Boundary terms in a cluster bound for the attractive Hubbard model on a chain with four-rings and five sites per cell at n = 1

Spin-½ electrons move on an infinite one-dimensional lattice with sites A, B, C, D and E in each cell. Each cell's bonds, with the far end's cell offset in brackets, are of four types:
  α: A–B, A–C
  β: B–D, B–E, C–D, C–E
  γ: A–A(1)
  δ: B–C(1)
Coordination numbers are 4 for A, B and C, and 2 for D and E.

  H = −Σ_bonds t T_ij + Σ_sites (U/2) q_i²,

with T_ij = Σ_σ (c†_iσ c_jσ + h.c.) and q_i = n_i − 1. Here t = 1 and U = −6. There is n = 1 electron per site, and e is the ground-state energy per site.

Take the cluster A0 B0 D0 E0 A1 C1, with sites numbered 1 to 6 in that order. Sites are named by position, so B1 is site B of cell 1. Which equalities between the means of equivalent operators raise its lower bound on e most, starting from equal weights?

Bounds are rounded outwards (lower ones down, upper ones up). Gaps and percentages come from the printed numbers.

Averaging a ground state over the lattice's symmetries keeps its energy and gives equivalent terms equal means. The equivalent sites are B ~ C and D ~ E. So if a cluster operator h has the same total coefficient, for each type of term, as one cell of H, then 5e = ⟨h⟩, which is at least the lowest level λ of h over all sectors of particle number and Sᶻ. Particle–hole symmetry makes a chemical potential unnecessary. A cluster's means refer to the lowest state of h, or to a mixture if there are several. The cluster has the bonds α 12 56, β 23 24, γ 15, δ 26. Equal weights give
  h = −(T_12 + T_15 + T_26 + T_56) − 2(T_23 + T_24) − 1.5(q_1² + q_5²) − 3(q_2² + q_3² + q_4² + q_6²),
and e ≥ −3.9322. The largest sector has 400 states. Some of the means that should agree are (uncertified)
  q_1² 0.811, q_5² 0.776;
  q_2² 0.714, q_6² 0.902;
  T_12 0.420, T_56 0.791.

Upper bounds come from trial states. Uncorrelated sites, filled at random so as to minimize just the on-site terms, have energy −3. A BCS state (on-site pair amplitudes up to 0.46) gives e ≤ −3.4776. Matrix-product states of bond dimension 16, 40 and 100 give e ≤ −3.4994, −3.5317 and −3.5380. A gap is the distance from a lower bound to −3.5380, relative to the energy −3 + 3.5380 = 0.5380 gained over the uncorrelated sites.

If operators F and G are equivalent in the lattice, a multiple of F − G may be added to h, and the best one forces ⟨F⟩ = ⟨G⟩. Below, operators are averaged over the permutations generated by (3 4). We write S_i for the spin at i, P_ij = c†_i↑ c†_i↓ c_j↓ c_j↑ + h.c., X_ij = Σ_σ (c†_iσ c_jσ + h.c.)(n_i,−σ − ½), Y_ij = Σ_σ (c†_iσ c_jσ + h.c.)(n_i,−σ − n_j,−σ)², S_ij = ½ c†_i σ c_j + h.c. (σ being the Pauli matrices) and R_kij = c†_k↑ c†_k↓ (c_i↓ c_j↑ + c_j↓ c_i↑) + h.c. For the five types of operator whose means disagree most, among simple ones on up to three orbitals, imposing just the most violated relation gives
  Y_56 − Y_12, with mean 0.417: e ≥ −3.9200;
  T_56 − T_12, with mean 0.371: e ≥ −3.9244;
  q_1² T_56 − q_5² T_12, with mean 0.367: e ≥ −3.9237;
  q_1 q_2 − q_5 q_6, with mean 0.294: e ≥ −3.9259;
  P_56 − P_12, with mean 0.294: e ≥ −3.9233.
Each step below makes such trials and keeps the best, reoptimizing all coefficients. An arrow is a translation, and ~ another symmetry.
step | F | G | their sites | ⟨F⟩, ⟨G⟩ before | both after | lower bound | its rise as a share of the starting gap
1 | Y_56 | Y_12 | A1 C1 ~ A0 B0 | 0.697, 0.280 | 0.373 | −3.9200 | 3.1%
2 | q_6² | q_2² | C1 ~ B0 | 0.941, 0.708 | 0.776 | −3.8208 | 25%
3 | T_56 | T_12 | A1 C1 ~ A0 B0 | 0.632, 0.533 | 0.570 | −3.8167 | 1.0%
4 | X_25 | X_61 | B0 A1 ~ C1 A0 | −0.071, −0.136 | −0.079 | −3.8145 | 0.6%
5 | R_216 | R_625 | B0 A0 C1 ~ C1 B0 A1 | 0.106, 0.046 | 0.044 | −3.8137 | 0.2%
6 | q_6 T_25 | q_2 T_16 | C1 B0 A1 ~ B0 A0 C1 | −0.042, −0.084 | −0.048 | −3.8134 | 0.1%
7 | P_56 | P_12 | A1 C1 ~ A0 B0 | 0.184, 0.150 | 0.140 | −3.8133 | 0.03%
8 | R_516 | R_125 | A1 A0 C1 ~ A0 B0 A1 | 0.207, 0.169 | 0.177 | −3.8129 | 0.1%
9 | q_1 q_6 | q_2 q_5 | A0 C1 ~ B0 A1 | 0.167, 0.115 | 0.102 | −3.8128 | 0.03%
10 | S_2·S_16 | S_6·S_25 | B0 A0 C1 ~ C1 B0 A1 | −0.039, −0.044 | −0.040 | −3.8126 | 0.1%
11 | X_52 | X_16 | A1 B0 ~ A0 C1 | −0.033, −0.036 | −0.034 | −3.8125 | 0.03%

Steps 1, 4, 5, 6, 7, 8, 9, 10 and 11 bring in operators that h did not contain. Rounded to three decimals, the final certificate adds to h
  0.163(Y_56 − Y_12) + 2.846(q_6² − q_2²) + 0.299(T_56 − T_12) + 0.251(X_25 − X_61) + 0.139(R_216 − R_625) + 0.089(q_6 T_25 − q_2 T_16) + 0.068(P_56 − P_12) + 0.164(R_516 − R_125) − 0.001(q_1 q_6 − q_2 q_5) + 0.551(S_2·S_16 − S_6·S_25) + 0.173(X_52 − X_16).
With 0, 1, 2, … electrons the lowest levels are about −15.00, −15.55, −18.20, −18.22, −19.062, −19.063, −19.062, −19.063, −19.062, −18.22, −18.20, −15.55, −15.00. The proved minimum gives e ≥ −19.0628/5 ≥ −3.8126. A separate certificate, not shown, has less rounded coefficients, and its own minimum over all particle numbers gives −3.8125.

Optimizing the weights of H's terms imposes 3 relations and gives −3.8170. Whole families add to that:
family | more relations | lower bound | share of that gap closed
+ X_ij | 2 | −3.8143 | 1.0%
+ q_k² S_i·S_j | 6 | −3.8148 | 0.8%
+ S_i·S_j | 2 | −3.8149 | 0.8%
+ R_kij | 2 | −3.8155 | 0.5%
+ Y_ij | 1 | −3.8158 | 0.4%
+ q_k T_ij | 2 | −3.8160 | 0.4%
+ q_k² T_ij | 4 | −3.8161 | 0.3%
+ q_i² q_j² | 2 | −3.8163 | 0.3%
+ S_k·S_ij | 2 | −3.8164 | 0.2%
+ the families on up to two orbitals together | 11 | −3.8129 | 1.5%
+ the families on up to three orbitals together | 27 | −3.8120 | 1.8%
The first eight families' largest mismatches at the optimized weights are X_25 −0.072 against X_61 −0.133; q_5² S_1·S_2 −0.024 against q_1² S_5·S_6 −0.033; S_2·S_5 −0.005 against S_1·S_6 −0.013; R_216 0.092 against R_625 0.017; Y_56 0.446 against Y_12 0.395; q_6 T_25 −0.017 against q_2 T_16 −0.092; q_6² T_15 1.102 against q_2² T_15 1.086; q_5² q_6² 0.623 against q_1² q_2² 0.614.
The families q_i q_j and P_ij, with four relations in all, gain next to nothing alone and have no row. The last row took 0.7 s from a warm start, and the eleven chosen relations reach 99.6% of its gain over their starting point.

The gap 0.2740 of the best bound splits among the terms of H by the difference of their uncertified means:
term | coefficient per site | mean in the bound | in the best trial state | part of the gap
q_i² on A | −0.6 | 0.772 | 0.843 | −0.043
q_i² on B and C | −1.2 | 0.773 | 0.847 | −0.089
q_i² on D and E | −1.2 | 0.883 | 0.910 | −0.032
T_ij on α bonds | −0.4 | 0.548 | 0.472 | 0.030
T_ij on β bonds | −0.8 | 0.968 | 0.613 | 0.284
T_ij on γ bonds | −0.2 | 1.399 | 0.647 | 0.150
T_ij on δ bonds | −0.2 | 0.442 | 0.574 | −0.026

Result: −3.8120 ≤ e ≤ −3.5380, a gap of 51%. The lower bound comes from adding the families on up to three orbitals together, by a separate certificate that is not shown. The best mean-field energy found, −3.4776, is too high by 0.0604 to 0.3344.